6 particles with the Coulomb repulsion 1/r in a periodic 2D cell

6 identical classical particles lie in a periodic cell of area 6, which is a rhombus with cos γ = 1/4. They and their images interact by v(r) = 1/r, in a uniform neutralizing background. Enclose e₀, the least value of the energy per particle e.

Bounds, including those on the frustration, are rounded outwards (lower ones down, upper ones up). Gaps come from the printed bounds.

The edges are 2.489, 2.489, and the wave exp(2πik·x) with indices (n₁ n₂) has k² = q/11.619, where q = 2n₁² + 2n₂² − n₁n₂. Take Ewald's split v = s + w with s = erfc(√π r)/r, and let a hat denote the Fourier transform. Then e = b + ½ Σ s(r) + ½ Σ m ŵ(k). The first sum is over a particle's partners and images, averaged over particles, and the second over k ≠ 0, with m = |Σ exp(2πik·x)|²/36. The constant is b = [−ŝ(0) − w(0)]/2 = −2. Both sums are nonnegative, and a particle's own images give 3.52×10⁻¹⁰, so e₀ ≥ −2.0000.

A Bravais lattice fits if its reciprocal basis has integer indices with determinant ±6. The best found are:
basis | q | first three r (partners) | ½ Σ s | ½ Σ m ŵ | e, at most
(1 −2) (2 2) | 12, 12 | 1.016 (4), 1.245 (2), 1.607 (2) | 0.02285 | 0.02285 | −1.95430
(1 2) (3 0) | 8, 18 | 0.83 (2), 1.245 (2), 1.312 (2) | 0.0475 | 0.0475 | −1.9050
(2 0) (1 3) | 8, 17 | 0.83 (2), 1.21 (2), 1.407 (2) | 0.04764 | 0.04764 | −1.9047
(1 −1) (3 3) | 5, 27 | 0.656 (2), 1.312 (2), 1.524 (2) | 0.1535 | 0.1535 | −1.693
The best of 304 numerical descents is lower by 0.00016. Its fractional coordinates are about (0 0), (0.08 0.41), (0.33 0.67), (0.41 0.08), (0.67 0.33), (0.75 0.75). A particle's nearest partners average 1 at 1.00, 2 at 1.02 and 2 at 1.10, and its verified energy gives e₀ ≤ −1.95446.

Following Delsarte and Yudin, move a function g(x) = Σ g_k cos(2πk·x)/6 from the first sum to the second. Both stay nonnegative if g lies below s summed over images and g_k ≥ −ŵ(k), and the bound rises by [g₀ − g(0)]/2. Linear programs find g, and Taylor bounds on boxes prove the inequality. Gaps are relative to the 0.0455 between b and the upper bound. Unused waves have g_k = 0, so their ½ Σ m ŵ is dropped, which is listed for the best trial on the same scale. The relaxed (dual) optimum can give an unused wave an impossible m ≤ −0.002, and the first with k² < 5.5 is named.
q up to | waves | lower bound | gap | dropped | violated | seconds
3 | 6 | −1.9852 | 68% | 50% | m(1 −1) = −0.49 | 0.09
5 | 8 | −1.9778 | 51% | 50% | m(2 1) = −0.029 | 0.09
12 | 22 | −1.95680 | 5.1% | 3.4% | m(3 2) = −0.0047 | 0.1
23 | 40 | −1.95485 | 0.86% | under 0.1% | – | 0.2
38 | 66 | −1.95482 | 0.79% | under 0.1% | – | 0.1
57 | 94 | −1.95482 | 0.79% | under 0.1% | – | 0.09
So −1.95482 ≤ e₀ ≤ −1.95446.

Some waves of the best certificate, with m averaged over those related by symmetry (uncertified; 0 means zero within the solvers' tolerance):
indices | number | q | k | ŵ | ŵ + g_k | m, relaxed | m, trial
(1 0) | 4 | 2 | 0.415 | 0.719 | 0.651 | 0 | 0
(1 1) | 2 | 3 | 0.508 | 0.399 | 0.321 | 0 | 0.00036
(1 −1) | 2 | 5 | 0.656 | 0.153 | 0.0826 | 0 | 0
(2 0) | 4 | 8 | 0.830 | 0.0452 | 0 | 0.0025 | 0
(2 1) | 4 | 8 | 0.830 | 0.0452 | 0 | 0.0026 | 0
(2 −1) | 4 | 12 | 1.016 | 0.0107 | 0 | 0.47 | 0.49
(2 2) | 2 | 12 | 1.016 | 0.0107 | 0 | 0.99 | 0.999
(3 1) | 4 | 17 | 1.210 | 0.00201 | 0 | 0.00082 | 0
(3 0) | 4 | 18 | 1.245 | 0.00145 | 0 | 0.58 | 0.53
(2 −2) | 2 | 20 | 1.312 | 0.000767 | 0.00570 | 0 | 0
(3 2) | 4 | 20 | 1.312 | 0.000767 | 0.0026 | 0 | 0
Over all waves, and from unrounded values, the trial's ½ Σ (ŵ + g_k) m is 34% of the gap, with 34% from (1 1), and its pairs' s − g is the rest.

The infinite triangular crystal has e = −1.960516. This cell provably frustrates it, by between 0.00569 and 0.00606 per particle.